F₃H²⁷⁺ as a puckered square: a two-sided bound from Temple's inequality, with the next level bounded by Sturmians

An electron moves around these fixed nuclei, with positions (x, y, z) in bohr:
  1: charge 1 at (0.243, 0, 0.079)
  2: charge 9 at (0.061, 0.182, −0.039)
  3: charge 9 at (0.061, −0.182, −0.039)
  4: charge 9 at (−0.121, 0, 0.079)
E is the ground-state energy. In atomic units, without the constant repulsion between the nuclei, H = −∇²/2 + V, where V is the sum over the nuclei of −(charge)/(distance from the nucleus). Write Δ for ∇².
A variational calculation with many Gaussians gives E ≈ −117.10 (computed). It guides the search, but the proof does not rely on it. The task is to bound E from both sides, without a basis set. Proved bounds are rounded outwards at each step, and the window comes from the printed bounds.

Let E₁ be the next level among states that are even in y, as the lowest one is. On these states (H − E)(H − E₁) ≥ 0, as no level lies between. For a trial state with mean ⟨H⟩ < E₁ and variance σ² = ⟨H²⟩ − ⟨H⟩², that gives
  ⟨H⟩ − σ²/(E₁ − ⟨H⟩) ≤ E ≤ ⟨H⟩ (Temple's inequality).
E₁ may be replaced by a proved lower bound that is still above ⟨H⟩, but not by a variational estimate, which is too high. So first bound E₁ from below.

Let T = (k² − ∇²)/2. By the Birman–Schwinger principle, H has as many levels below −k²/2 as −kT⁻¹V has eigenvalues above k. For one nucleus of charge Z, that operator's eigenvalues are Z/n, and its eigenfunctions are the Sturmians of shell n, which are hydrogen-like orbitals that all have the exponent k. Keep the shells n ≤ N on each nucleus, and raise its other eigenvalues to Z/(N + 1). In the inner product ⟨f|T|g⟩, that gives
  −kT⁻¹V ≤ C + F,
where the number C is the sum of Z/(N + 1) over the nuclei, and F is the sum of Z(1/n − 1/(N + 1)) times the projection on each shell that is kept. F has finite rank, so its eigenvalues are those of a small matrix of the Sturmians' overlaps. These are polynomials times exponentials, such as (1 + kR) exp(−kR) for two 1s Sturmians a distance R apart. If C plus F's second largest eigenvalue on these states is at most k, then E₁ ≥ −k²/2. Each step tries one more shell on each group of nuclei, up to N = 3, and keeps the best if it gains enough. Here are the smallest such k, rounded up, as shells are added, where N is listed for the groups of nuclei {1}, {2, 3} and {4}:
  N | size of the matrix | C | k | F's two largest eigenvalues | −k²/2, rounded down
  1, 1, 1 | 3 | 14.000 | 18.4 | 4.739, 4.305 | −170
  2, 1, 1 | 6 | 13.833 | 18.2 | 4.757, 4.297 | −166
  1, 2, 1 | 7 | 11.000 | 15.6 | 6.344, 4.597 | −122 (kept)
  1, 1, 2 | 6 | 12.500 | 17.2 | 6.077, 4.605 | −148
  2, 2, 1 | 10 | 10.833 | 15.5 | 6.381, 4.598 | −121
  1, 3, 1 | 16 | 9.500 | 14.8 | 7.449, 5.208 | −110 (kept)
  1, 2, 2 | 10 | 9.500 | 15.2 | 7.047, 5.639 | −116
  2, 3, 1 | 19 | 9.333 | 14.6 | 7.539, 5.220 | −107
  1, 3, 2 | 19 | 8.000 | 14.2 | 8.425, 6.145 | −101 (kept)
  2, 3, 2 | 22 | 7.833 | 14 | 8.555, 6.145 | −98 (kept)
  1, 3, 3 | 25 | 7.250 | 14 | 9.156, 6.654 | −98
  3, 3, 2 | 28 | 7.750 | 14 | 8.609, 6.156 | −98
  2, 3, 3 | 28 | 7.083 | 13.8 | 9.297, 6.665 | −96 (kept)
  3, 3, 3 | 34 | 7.000 | 13.7 | 9.403, 6.679 | −94 (kept)
At k = 13.7, the condition was verified in interval arithmetic, which proves E₁ ≥ −94.

Terms that are alike share a coefficient, and are written as sums:
  Σ is over all the nuclei
  Σ_A is over nucleus 1
  Σ_B is over nuclei 2 and 3
  Σ_C is over nucleus 4
  Σ_K is over the pairs (1, 2) and (1, 3), 0.28 apart
  Σ_L is over the pairs (2, 4) and (3, 4), 0.28 apart
  Σ_M is over the pair (1, 4), 0.36 apart
  Σ_N is over the pair (2, 3), 0.36 apart
  Σ_T is over the triple (1, 2, 3)
Inside a sum, a, b and d are the electron's distances from the first, second and third nucleus. So |∇a| = 1 and Δa = 2/a, and c = ∇a·∇b is the cosine of the angle between the directions to the two nuclei. Also r² = x² + y² + z².

Now take ψ = P, with P a combination of Slater-like functions, so that Hψ = VP − ΔP/2. The variance is the mean square of Hψ/ψ − ⟨H⟩, the deviation of the local energy. The tables of regions show where that is large, but do not steer the search. Each round scans a fixed list of functions, with exponents and constants sized from the variational calculation, skipping any that are nearly combinations of those in use. Of the candidates that do not raise ⟨H⟩ too far, it keeps the one that gives the least σ². The others shown are sampled afterwards, favouring a low σ² or ⟨H⟩ but leaving out near-ties with the one kept. These rounds are only computed, and the last state is then treated rigorously.

Using the computed E, draw an exponent at random near 0.9√(−2E), and round it. Start with equal orbitals on all the nuclei, P = Σ(exp(−14a)).
Then ⟨H⟩ ≈ −93.964 and σ² ≈ 9600. As ⟨H⟩ is above −94, this gives no lower bound yet.

Round 1. The variance comes from these regions:
  region | probability | share of σ² | mean deviation there
  within 0.1 of nucleus 1 | 11% | 71% | 140
  within 0.1 of nucleus 2 or 3 | 23% | 13% | 13
  within 0.1 of nucleus 4 | 11% | 6% | 7
  in between | 54% | 10% | −36
  over 0.3 from every nucleus | 1% | under 0.5% | −28
Some of the candidates have these Laplacians:
  f = Σ_L((a² − b²) exp(−40a)), Δf = Σ_L((−240a + 80b²/a + 1600a² − 1600b² + 160bc) exp(−40a)).
  f = Σ_L(exp(−14a)/(0.5 + b)), Δf = Σ_L((−28/(a(0.5 + b)) + 196/(0.5 + b) − 2/(b(0.5 + b)²) + 28c/(0.5 + b)² + 2/(0.5 + b)³) exp(−14a)).
  f = Σ_L((a + b) exp(−7a − 7b)), Δf = Σ_L((2/a + 2/b − 56 − 14a/b − 14b/a + 98a + 98b − 28c + 98ac + 98bc) exp(−7a − 7b)).
  f = Σ_M((a² − b²) exp(−40a)), Δf = Σ_M((−240a + 80b²/a + 1600a² − 1600b² + 160bc) exp(−40a)).
  f = Σ_N(exp(−7a − 7b)), Δf = Σ_N((−14/a − 14/b + 98 + 98c) exp(−7a − 7b)).
With the coefficients that minimize σ² for each of the 90 candidates, the results include:
  function | its coefficient | ⟨H⟩ | σ²
  Σ_L((a² − b²) exp(−40a)) | 2.3 | −94.63 | 8690
  Σ_L(exp(−14a)/(0.5 + b)) | 5.0 | −99.18 | 4720
  Σ_L((a + b) exp(−7a − 7b)) | 35 | −114.09 | 628
  Σ_M((a² − b²) exp(−40a)) | 3.5 | −98.37 | 4860
  Σ_T((a + b + d) exp(−4.7a − 4.7b − 4.7d)) | 110 | −98.76 | 1260
  Σ_N(exp(−7a − 7b)) | 51 | −108.29 | 646
Keep Σ_L((a + b) exp(−7a − 7b)). Rounded, P = Σ(exp(−14a)) + 40 Σ_L((a + b) exp(−7a − 7b)).
Then ⟨H⟩ ≈ −114.0 and σ² ≈ 630. Temple's correction is about 630/20 ≈ 32.

Round 2. The variance comes from these regions:
  region | probability | share of σ² | mean deviation there
  within 0.1 of nucleus 1 | 2% | 26% | 60
  within 0.1 of nucleus 2 or 3 | 11% | 25% | −26
  within 0.1 of nucleus 4 | 11% | 34% | −24
  in between | 73% | 14% | 6
  over 0.3 from every nucleus | 3% | 1% | 18
Some of the candidates have these Laplacians:
  f = Σ_K(a² exp(−14b)), Δf = Σ_K((6 − 28a²/b + 196a² − 56ac) exp(−14b)).
  f = Σ_L(ab exp(−7a − 7b)), Δf = Σ_L((2a/b + 2b/a − 14a(2 + c) − 14b(2 + c) + 2c + 98ab(1 + c)) exp(−7a − 7b)).
  f = Σ_A(exp(−14a)), Δf = Σ_A((196 − 28/a) exp(−14a)).
  f = Σ_M(exp(−14a)/(0.5 + b)), Δf = Σ_M((−28/(a(0.5 + b)) + 196/(0.5 + b) − 2/(b(0.5 + b)²) + 28c/(0.5 + b)² + 2/(0.5 + b)³) exp(−14a)).
With the coefficients that minimize σ² for each of the 89 candidates, the results include:
  function | its coefficient | ⟨H⟩ | σ²
  Σ_N(exp(−14b)/(0.5 + a) + exp(−14a)/(0.5 + b)) | 3.7 | −115.02 | 371
  Σ_K(a² exp(−14b)) | 17 | −113.85 | 540
  Σ_L(ab exp(−7a − 7b)) | −840 | −115.99 | 135
  Σ_A(exp(−14a)) | −0.98 | −115.94 | 125
  Σ_M((a² − b²) exp(−40a)) | 3.5 | −114.41 | 406
  Σ_M(exp(−14a)/(0.5 + b)) | −0.84 | −115.85 | 133
Keep Σ_A(exp(−14a)). Rounded, P = Σ(exp(−14a)) + 12 Σ_L((a + b) exp(−7a − 7b)) − Σ_A(exp(−14a)).
Then ⟨H⟩ ≈ −115.9 and σ² ≈ 130. Temple's correction is about 130/22 ≈ 5.9.

Round 3. The variance comes from these regions:
  region | probability | share of σ² | mean deviation there
  within 0.1 of nucleus 1 | 1% | 1% | −7
  within 0.1 of nucleus 2 or 3 | 15% | 23% | −3
  within 0.1 of nucleus 4 | 13% | 20% | −10
  in between | 69% | 51% | 2
  over 0.3 from every nucleus | 2% | 5% | 17
Some of the candidates have these Laplacians:
  f = Σ_A(exp(−14a)/(0.5 + a)), Δf = Σ_A((−28/(a(0.5 + a)) + 196/(0.5 + a) − 2/(a(0.5 + a)²) + 28/(0.5 + a)² + 2/(0.5 + a)³) exp(−14a)).
  f = Σ_N(b exp(−14a) + a exp(−14b)), Δf = Σ_N((2/b − 28b/a + 196b − 28c) exp(−14a) + (2/a − 28a/b + 196a − 28c) exp(−14b)).
  f = Σ_K((b² − a²) exp(−40b)), Δf = Σ_K((80a²/b − 240b − 1600a² + 160ac + 1600b²) exp(−40b)).
  f = Σ_N(ab exp(−7a − 7b)), Δf = Σ_N((2a/b + 2b/a − 14a(2 + c) − 14b(2 + c) + 2c + 98ab(1 + c)) exp(−7a − 7b)).
With the coefficients that minimize σ² for each of the 88 candidates, the results include:
  function | its coefficient | ⟨H⟩ | σ²
  Σ_A(exp(−14a)/(0.5 + a)) | no gain (meaning under about 1%)
  Σ_N(b exp(−14a) + a exp(−14b)) | −1.1 | −116.21 | 82.2
  Σ_L(ab exp(−7a − 7b)) | −110 | −116.67 | 48.3
  Σ_K((b² − a²) exp(−40b)) | 1.0 | −116.01 | 102
  Σ_N(ab exp(−7a − 7b)) | no gain
Keep Σ_L(ab exp(−7a − 7b)). Rounded, P = Σ(exp(−14a)) + 34 Σ_L((a + b) exp(−7a − 7b)) − Σ_A(exp(−14a)) − 110 Σ_L(ab exp(−7a − 7b)).
Then ⟨H⟩ ≈ −116.7 and σ² ≈ 50. Temple's correction is about 50/23 ≈ 2.2.

Round 4. The variance comes from these regions:
  region | probability | share of σ² | mean deviation there
  within 0.1 of nucleus 1 | under 0.5% | 3% | −18
  within 0.1 of nucleus 2 or 3 | 15% | 17% | within ±0.5
  within 0.1 of nucleus 4 | 17% | 14% | −1
  in between | 67% | 61% | 1
  over 0.3 from every nucleus | 1% | 5% | −11
Some of the candidates have these Laplacians:
  f = Σ_B(exp(−40a)), Δf = Σ_B((1600 − 80/a) exp(−40a)).
  f = Σ_L(exp(−10a − 10b)), Δf = Σ_L((−20/a − 20/b + 200 + 200c) exp(−10a − 10b)).
  f = Σ_N((a + b) exp(−7a − 7b)), Δf = Σ_N((2/a + 2/b − 56 − 14a/b − 14b/a + 98a + 98b − 28c + 98ac + 98bc) exp(−7a − 7b)).
With the coefficients that minimize σ² for each of the 87 candidates, the results include:
  function | its coefficient | ⟨H⟩ | σ²
  Σ_A(exp(−14a)/(0.5 + a)) | −0.32 | −116.71 | 46.3
  Σ_B(exp(−40a)) | −0.051 | −116.68 | 45.3
  Σ_L(exp(−10a − 10b)) | 3.9 | −116.75 | 32.1
  Σ_N((a + b) exp(−7a − 7b)) | 16 | −116.92 | 25.3
  Σ_N(exp(−7a − 7b)) | 5.1 | −116.95 | 26.1
Keep Σ_N((a + b) exp(−7a − 7b)). Rounded, P = Σ(exp(−14a)) + 30 Σ_L((a + b) exp(−7a − 7b)) − 0.96 Σ_A(exp(−14a)) − 120 Σ_L(ab exp(−7a − 7b)) + 16 Σ_N((a + b) exp(−7a − 7b)).
Then ⟨H⟩ ≈ −116.9 and σ² ≈ 25. Temple's correction is about 25/23 ≈ 1.1.

Round 5. The variance comes from these regions:
  region | probability | share of σ² | mean deviation there
  within 0.1 of nucleus 1 | 1% | under 0.5% | −1.9
  within 0.1 of nucleus 2 or 3 | 16% | 17% | within ±0.5
  within 0.1 of nucleus 4 | 14% | 14% | −2
  in between | 68% | 56% | 0.6
  over 0.3 from every nucleus | 1% | 13% | −13
Some of the candidates have these Laplacians:
  f = Σ_A(a exp(−14a)), Δf = Σ_A((2/a − 56 + 196a) exp(−14a)).
  f = Σ_C(a³ exp(−14a)), Δf = Σ_C((12a − 112a² + 196a³) exp(−14a)).
  f = Σ_K(exp(−14a − 7b)), Δf = Σ_K((−28/a − 14/b + 245 + 196c) exp(−14a − 7b)).
With the coefficients that minimize σ² for each of the 86 candidates, the results include:
  function | its coefficient | ⟨H⟩ | σ²
  Σ_A(a exp(−14a)) | no gain
  Σ_L(exp(−10a − 10b)) | 3.8 | −116.993 | 10.7
  Σ_C(a³ exp(−14a)) | 120 | −116.976 | 20.0
  Σ_K(exp(−14a − 7b)) | no gain
Keep Σ_L(exp(−10a − 10b)). Rounded, P = Σ(exp(−14a)) + 23 Σ_L((a + b) exp(−7a − 7b)) − 0.96 Σ_A(exp(−14a)) − 80 Σ_L(ab exp(−7a − 7b)) + 15 Σ_N((a + b) exp(−7a − 7b)) + 4 Σ_L(exp(−10a − 10b)).
Then ⟨H⟩ ≈ −116.99 and σ² ≈ 11. Temple's correction is about 11/23 ≈ 0.48.

Round 6. The variance comes from these regions:
  region | probability | share of σ² | mean deviation there
  within 0.1 of nucleus 1 | 1% | 1% | −1.9
  within 0.1 of nucleus 2 or 3 | 16% | 14% | 0.5
  within 0.1 of nucleus 4 | 14% | 14% | −2.7
  in between | 68% | 62% | 0.5
  over 0.3 from every nucleus | 1% | 9% | −5
Some of the candidates have these Laplacians:
  f = Σ_K((b − a) exp(−14b)), Δf = Σ_K((−2/a + 2/b − 56 + 28a/b − 196a + 196b + 28c) exp(−14b)).
  f = Σ_B(a exp(−40a)), Δf = Σ_B((2/a − 160 + 1600a) exp(−40a)).
With the coefficients that minimize σ² for each of the 85 candidates, the results include:
  function | its coefficient | ⟨H⟩ | σ²
  Σ_K((b − a) exp(−14b)) | 0.46 | −117.032 | 8.68
  Σ_B(a exp(−40a)) | 0.62 | −116.994 | 10.4
  Σ_T(exp(−4.7a − 4.7b − 4.7d)) | 1.4 | −117.020 | 9.15
  Σ_K(a² exp(−14b)) | −1.7 | −117.044 | 8.07
Keep Σ_K(a² exp(−14b)). Rounded, P = Σ(exp(−14a)) + 20 Σ_L((a + b) exp(−7a − 7b)) − 0.97 Σ_A(exp(−14a)) − 65 Σ_L(ab exp(−7a − 7b)) + 12 Σ_N((a + b) exp(−7a − 7b)) + 3.4 Σ_L(exp(−10a − 10b)) − 2 Σ_K(a² exp(−14b)).
Then ⟨H⟩ ≈ −117.04 and σ² ≈ 8.2. Temple's correction is about 8.2/23 ≈ 0.36.
One more round still finds a gain, but only six rounds were planned, so stop here.

For the last state kept, integration with interval arithmetic on boxes, with separate bounds at the nuclei and far away, gives −117.070 ≤ ⟨H⟩ ≤ −117.018 and σ² ≤ 8.36. Temple's correction is at most 8.36/23.0 ≤ 0.364, which proves −117.434 ≤ E ≤ −117.018, a window of 0.42.